A particle in a polyiamond of 37 triangles

·· ·· ·· ·· ·· ▲A ·· ·· ··
·· ·· ▲B ▼C ▲D ▼E ▲F ·· ··
▼G ▲H ▼I ▲J ▼K ▲L ▼M ▲N ▼O
▲P ▼Q ▲R ▼S ▲T ▼U ▲V ▼W ▲X
▼Y ▲Z ▼a ▲b ▼c ▲d ▼e ▲f ··
·· ▼g ▲h ▼i ·· ▼j ▲k ·· ··

These equilateral triangles of side 1 are joined along their common edges. Bound the lowest eigenvalue λ₁ of the continuum −∇² with hard walls. How fast do the bounds converge?

Bounds are rounded outwards (lower ones down, upper ones up), and the tabulated levels μ are rounded down. Gaps and errors come from the printed numbers.

The area is 37√3/4, so Faber–Krahn gives λ₁ ≥ 1.134. Along the three lattice directions, chord lengths ℓ are at most (5, 5, 5) in J, S and T; (5, 5, 4) in I, K, L, M, R, U and c; (5, 4, 4) in H, N, Q, V, W, a, b and d. Each chord costs at least π²/ℓ², |∇ψ|² is 2/3 of the three squared derivatives' sum, and no triangle, listed or not, has a smaller Σ1/ℓ² than the first, so λ₁ ≥ (2π²/3)(1/25 + 1/25 + 1/25) ≥ 0.7895.

Crouzeix–Raviart functions are linear on each triangle and match only at edge midpoints. Their lowest level μ obeys μu = 16u − 4s, where s sums u over the other edges of an edge's two triangles. By Collatz–Wielandt, the largest s/u for any positive u on the 45 inner edges bounds μ from below:

edge | u | s | s/u ≤
AE | 17 | 37 + 25 = 62 | 3.648
BC | 19 | 38 + 32 = 70 | 3.685
BI | 38 | 19 + 50 + 71 = 140 | 3.685
CD | 32 | 19 + 37 + 63 = 119 | 3.719
DE | 37 | 17 + 32 + 63 + 25 = 137 | 3.703
DK | 63 | 32 + 37 + 83 + 82 = 234 | 3.715
EF | 25 | 17 + 37 + 38 = 92 | 3.680
FM | 38 | 25 + 69 + 47 = 141 | 3.711
GH | 27 | 50 + 48 = 98 | 3.630
HI | 50 | 38 + 27 + 48 + 71 = 184 | 3.680
HQ | 48 | 27 + 50 + 35 + 66 = 178 | 3.709
IJ | 71 | 38 + 50 + 83 + 92 = 263 | 3.705
JK | 83 | 63 + 71 + 92 + 82 = 308 | 3.711
JS | 92 | 71 + 83 + 89 + 99 = 342 | 3.718
KL | 82 | 63 + 83 + 69 + 89 = 304 | 3.708
LM | 69 | 38 + 82 + 89 + 47 = 256 | 3.711
LU | 89 | 82 + 69 + 97 + 82 = 330 | 3.708
MN | 47 | 38 + 69 + 24 + 42 = 173 | 3.681
NO | 24 | 47 + 42 = 89 | 3.709
NW | 42 | 47 + 24 + 57 + 27 = 155 | 3.691
PQ | 35 | 48 + 16 + 66 = 130 | 3.715
PY | 16 | 35 + 24 = 59 | 3.688
QR | 66 | 48 + 35 + 89 + 72 = 244 | 3.697
RS | 89 | 92 + 66 + 72 + 99 = 329 | 3.697
Ra | 72 | 66 + 89 + 49 + 63 = 267 | 3.709
ST | 99 | 92 + 89 + 97 + 90 = 368 | 3.718
TU | 97 | 89 + 99 + 90 + 82 = 360 | 3.712
Tc | 90 | 99 + 97 + 70 + 67 = 333 | 3.700
UV | 82 | 89 + 97 + 57 + 60 = 303 | 3.696
VW | 57 | 42 + 82 + 60 + 27 = 211 | 3.702
Ve | 60 | 82 + 57 + 52 + 31 = 222 | 3.700
WX | 27 | 42 + 57 = 99 | 3.667
YZ | 24 | 16 + 49 + 23 = 88 | 3.667
Za | 49 | 72 + 24 + 23 + 63 = 182 | 3.715
Zg | 23 | 24 + 49 + 10 = 83 | 3.609
ab | 63 | 72 + 49 + 70 + 40 = 231 | 3.667
bc | 70 | 90 + 63 + 40 + 67 = 260 | 3.715
bi | 40 | 63 + 70 + 14 = 147 | 3.675
cd | 67 | 90 + 70 + 52 + 35 = 247 | 3.687
de | 52 | 60 + 67 + 35 + 31 = 193 | 3.712
dj | 35 | 67 + 52 + 10 = 129 | 3.686
ef | 31 | 60 + 52 = 112 | 3.613
gh | 10 | 23 + 14 = 37 | 3.700
hi | 14 | 40 + 10 = 50 | 3.572
jk | 10 | 35 | 3.500

So μ ≥ 16 − 4×119/32 = 9/8, from CD. Liu's bound 1/λ₁ ≤ 1/μ + (0.1893h)² allows for what such functions miss on triangles of side h. With h = 1 it gives λ₁ ≥ 1.081. From above, take a continuous piecewise linear ψ with these values on the lattice with h = 1/2, where dots lie on the wall:

                         ·
                       ·   ·
             ·   ·   ·   2   ·
           ·   5   7   7   5   ·
 ·   ·   ·   7  12  13  11   7   ·   ·   ·
   ·   3   9  15  17  17  13   7   2   ·
     ·   9  15  19  20  17  12   6   ·
   ·   6  13  18  20  18  14   8   3   ·
 ·   4  10  14  17  16  13   8   ·   ·   ·
   ·   5  10  12  11   9   7   3   ·
     ·   4   7   6   ·   3   ·   ·   ·
       ·   3   3   ·   ·   1   ·
         ·   ·   ·       ·   ·   ·

With Σψ² = 6605 and Σψψ′ = 18027 over neighbouring pairs, λ₁ ≤ 32(19815 − 18027)/(19815 + 18027) ≤ 1.512. On finer meshes, the same two methods give:

h | edges | μ | lower | upper | gap/upper | time
1/2 | 201 | 1.31952 | 1.3041 | 1.5012 | 13% | 10 ms
1/4 | 846 | 1.36804 | 1.36386 | 1.43561 | 5.0% | 20 ms
1/8 | 3468 | 1.38681 | 1.38573 | 1.41297 | 1.9% | 80 ms
1/16 | 14040 | 1.394209 | 1.39393 | 1.40464 | 0.76% | 0.8 s (also bounding λ₂ to λ₅)

Given λ₂ ≥ 3.09 from the last mesh, Lehmann–Goerisch with 3493 quartic functions narrows this to 1.399245 ≤ λ₁ ≤ 1.399289.

Against λ₁ ≈ 1.39927, halving h divides the lower bound's error by 2.69, 2.62 and 2.54 in turn, and the upper bound's by 2.80, 2.65 and 2.55. The widest corners are 300°, where ψ grows as r^(3/5), so the factor should tend to 2^(6/5) = 2.30 rather than 4.